A moment bootstrap for the ionic Hubbard model on the staggered dimer ladder at n = 1

Spin-½ electrons move on an infinite one-dimensional lattice with sites A, B, C and D in each cell. Each cell's bonds, with the far end's cell offset in brackets, are of three types:
  α (strong legs): A–B, D–C(1), with t = 1
  β (weak legs): C–D, B–A(1), with t = 0.5
  γ (rungs): A–C, B–D, with t = 0.5
Each site has three bonds.

  H = −Σ_bonds t T_ij + Σ_sites [(U/2) q_i² + ε q_i],

with T_ij = Σ_σ (c†_iσ c_jσ + h.c.) and q_i = n_i − 1. Here U = 5; ε = 1 on A and D; ε = −1 on B and C. There is n = 1 electron per site, and e is the ground-state energy per site. Which families of operators raise the lower bound on e most?

Bounds on e are rounded outwards (lower ones down, upper ones up). Gaps and percentages come from the rounded bounds.

For any operators O_a, the matrix ⟨O_a† O_b⟩ is positive semidefinite. The expectation values (moments) of a ground state averaged over the symmetries of H, particle–hole included, obey this. So the least energy of all symmetric moments that do, and that have the given density, is a lower bound, which a sum of squares certifies. Sites are named by position, so B1 is site B of cell 1. The equations of motion
  [c↑(A1), H] = −0.5 [c↑(B0) + c↑(C1)] + c↑(A1) + 5(n↓(A1) − ½) c↑(A1) − c↑(B1),
  [c↑(B0), H] = −[c↑(A0) + c↑(B0)] + 5(n↓(B0) − ½) c↑(B0) − 0.5 [c↑(D0) + c↑(A1)]
suggest which O to try.

Positive density matrices on single bonds, kept throughout, give e ≥ −1.17535. At that optimum the amplitudes g = ⟨c†_i↑ c_j↑⟩ around site A have Σg² = 3 × 0.4287² ≈ 0.551, above Pauli's limit ⟨n↑⟩(1 − ⟨n↑⟩) = 0.431 × 0.569 ≈ 0.245. Operators are taken from windows: those of radius 0 to 5, counted in bonds, around the site B0 hold 1, 4, 8, 12, 16 and 20 sites. Taking as O every c_i and c†_i in the largest window gives −0.82524. That optimum has Σg² = 2 × 0.258² + 0.204² ≈ 0.175. The site is empty, spin up, spin down or doubly occupied with probabilities 0.06755, 0.45894, 0.45894 and 0.01457, for which Cauchy–Schwarz allows 0.45894(√0.06755 + √0.01457)² ≈ 0.066, so no state has these moments. Adding b_iσ = (2n_i,−σ − 1)c_iσ gives −0.51145. With windows of radius 0, 1, 2, 3 and 5 this bound is −1.17535, −0.55085, −0.51558, −0.51190 and −0.51145.

Upper bounds come from trial states. Uncorrelated sites, filled at random so as to minimize just the on-site terms, have energy 0. A Hartree–Fock state (local spins up to 0.42, hardly any net spin) gives e ≤ −0.32364. Matrix-product states of bond dimension 16, 40 and 100 give e ≤ −0.44476, −0.44839 and −0.44860. A gap is the distance from a lower bound to −0.44860, relative to the energy 0.44860 gained over the uncorrelated sites.

Each round now tries every remaining family and keeps the best. One-site operators fill the window of radius 2, and the others that of radius 1, which has 3 bonds. Here a pair i, j is a bond; a triple i, j, k is any three connected sites; l is two bonds from i; S is the spin. Adjoints and all spin components are included. The 3-site ρ is the density matrix of the sites A0 B0 C0, A0 B0 D0, A0 B0 A1, B0 A1 B1, A0 C0 D0 and B0 C0 D0. A ground state also has ⟨[H, O]⟩ = 0, which is tried for number-conserving O of low degree whose equation needs no new moments. Trials above a size limit were skipped. Each entry is the rise of the rounded lower bound, in percent of the distance 0.06285 from −0.51145 to the upper bound, and 0 stands for anything under 0.05.
family | new moments at first | round 1 | round 2 | round 3 | round 4 | round 5 | round 6
{n_i, n_i², S_i, c†_i c_j} | 81 | 0 | 0 | 0 | 0 | 0.8 | 0
{c_i c_i, c_i c_j} | 26 | 0 | 0 | 0 | 0 | 0.2 | 0
q_i c_j | 131 | 20.1 | 1.9 | 1.0 | 0.8 | 2.6 | kept
S_i c_j | 131 | 63.6 | kept | kept | kept | kept | kept
c†_i c_j c_j | 128 | 5.2 | 1.5 | 1.0 | 1.0 | 1.4 | 3.9
{c†_i b_j, b†_i b_j} | 45 | 0 | 0 | 0 | 0 | 0 | 0
q_i b_j | 131 | 10.8 | 0.3 | 0.2 | 0.2 | 1.1 | 1.0
c†_i c_j c_k | 687 | 11.9 | 2.3 | 1.1 | 2.7 | kept | kept
q_i q_j c_k | 441 | 0 | 0 | 0 | 0 | 0.7 | not tried
S_i c_l | 158 | 23.4 | 6.1 | kept | kept | kept | kept
S_i S_l | 7 | 0 | 0 | 0 | 0 | 0 | 0
3-site ρ | 216 | 7.2 | 3.9 | 0.6 | 1.0 | 1.0 | 0.1
⟨[H, O]⟩ = 0 | 0 | 0.2 | 2.3 | 1.2 | kept | kept | kept
Once q_i c_j is in, the gain from c†_i c_j c_j grows from 1.4% to 3.9%. Once S_i c_j is in, the gain from ⟨[H, O]⟩ = 0 grows from 0.2% to 2.3%. Most of what q_i c_j offered in round 1 is also supplied by S_i c_j. Most of what S_i c_l offered in round 1 is also supplied by S_i c_j.

In the ladder each row adds to those above it. The last columns are some uncertified means at one optimum. Sums and limits use their unrounded values.
added | moments | largest matrix | seconds for this solve alone | lower bound | gap | T_ij on α | T_ij on β | T_ij on γ | S_i·S_j on β | S_i·S_j on γ | Σg² | its Cauchy–Schwarz limit
bonds only | 26 | 4 | <0.1 | −1.17535 | 162% | 1.715 | 1.715 | 1.715 | −0.547 | −0.547 | 0.551 | 0.184
c_i | 52 | 20 | <0.1 | −0.82524 | 84% | 1.031 | 1.031 | 0.816 | −0.688 | −0.615 | 0.175 | 0.066
b_i | 114 | 40 | <0.1 | −0.51145 | 14% | 1.170 | 0.474 | 0.428 | −0.340 | −0.319 | 0.111 | 0.119
S_i c_j | 245 | 46 | 0.1 | −0.47149 | 5.1% | 1.242 | 0.370 | 0.322 | −0.134 | −0.104 | 0.112 | 0.127
S_i c_l | 407 | 52 | 0.3 | −0.46768 | 4.3% | 1.245 | 0.365 | 0.309 | −0.109 | −0.087 | 0.111 | 0.127
⟨[H, O]⟩ = 0 | 407 | 52 | 0.2 | −0.46690 | 4.1% | 1.258 | 0.344 | 0.296 | −0.104 | −0.083 | 0.112 | 0.127
c†_i c_j c_k | 1110 | 70 | 2 | −0.46520 | 3.7% | 1.253 | 0.336 | 0.283 | −0.111 | −0.087 | 0.110 | 0.125
q_i c_j | 1206 | 76 | 2 | −0.46357 | 3.3% | 1.254 | 0.340 | 0.292 | −0.107 | −0.086 | 0.111 | 0.126
c†_i c_j c_j | 1302 | 82 | 2 | −0.46115 | 2.8% | 1.256 | 0.337 | 0.290 | −0.106 | −0.083 | 0.111 | 0.127
all the others at once | 2038 | 97 | 6 | −0.46040 | 2.6% | 1.259 | 0.334 | 0.287 | −0.102 | −0.080 | 0.111 | 0.127
A spin with three neighbours has Σ_j S_i·S_j ≥ −1.25. In the row 'b_i', site A holds a spin with probability 0.842, which allows −1.053, yet the sum is −1.240. The later rows respect this to 0.01 at that site.

From the bound −0.46115 after round 6, leaving out c_i costs 0.05384; b_i costs 0.02417; S_i c_j costs 0.01119; q_i c_j costs 0.00315; c†_i c_j c_k costs 0.00304; c†_i c_j c_j costs 0.00242; ⟨[H, O]⟩ = 0 costs 0.00135; S_i c_l costs 0.00108.

The gap 0.01180 of the best bound splits among the terms of H by the difference of their uncertified means:
term | coefficient per site | mean in the bound | in the best trial state | part of the gap
q_i² on A and D | 1.25 | 0.16942 | 0.16792 | −0.00188
q_i on A and D | 0.5 | −0.09935 | −0.09859 | 0.00038
q_i² on B and C | 1.25 | 0.16942 | 0.16792 | −0.00188
q_i on B and C | −0.5 | 0.09935 | 0.09859 | 0.00038
T_ij on α bonds | −0.5 | 1.25898 | 1.30613 | −0.02358
T_ij on β bonds | −0.25 | 0.33374 | 0.23641 | 0.02433
T_ij on γ bonds | −0.25 | 0.28663 | 0.23058 | 0.01401
These approximate parts add up to 0.01176.

Result: −0.46040 ≤ e ≤ −0.44860, a gap of 2.6%. The best mean-field energy found, −0.32364, is too high by 0.12496 to 0.13676.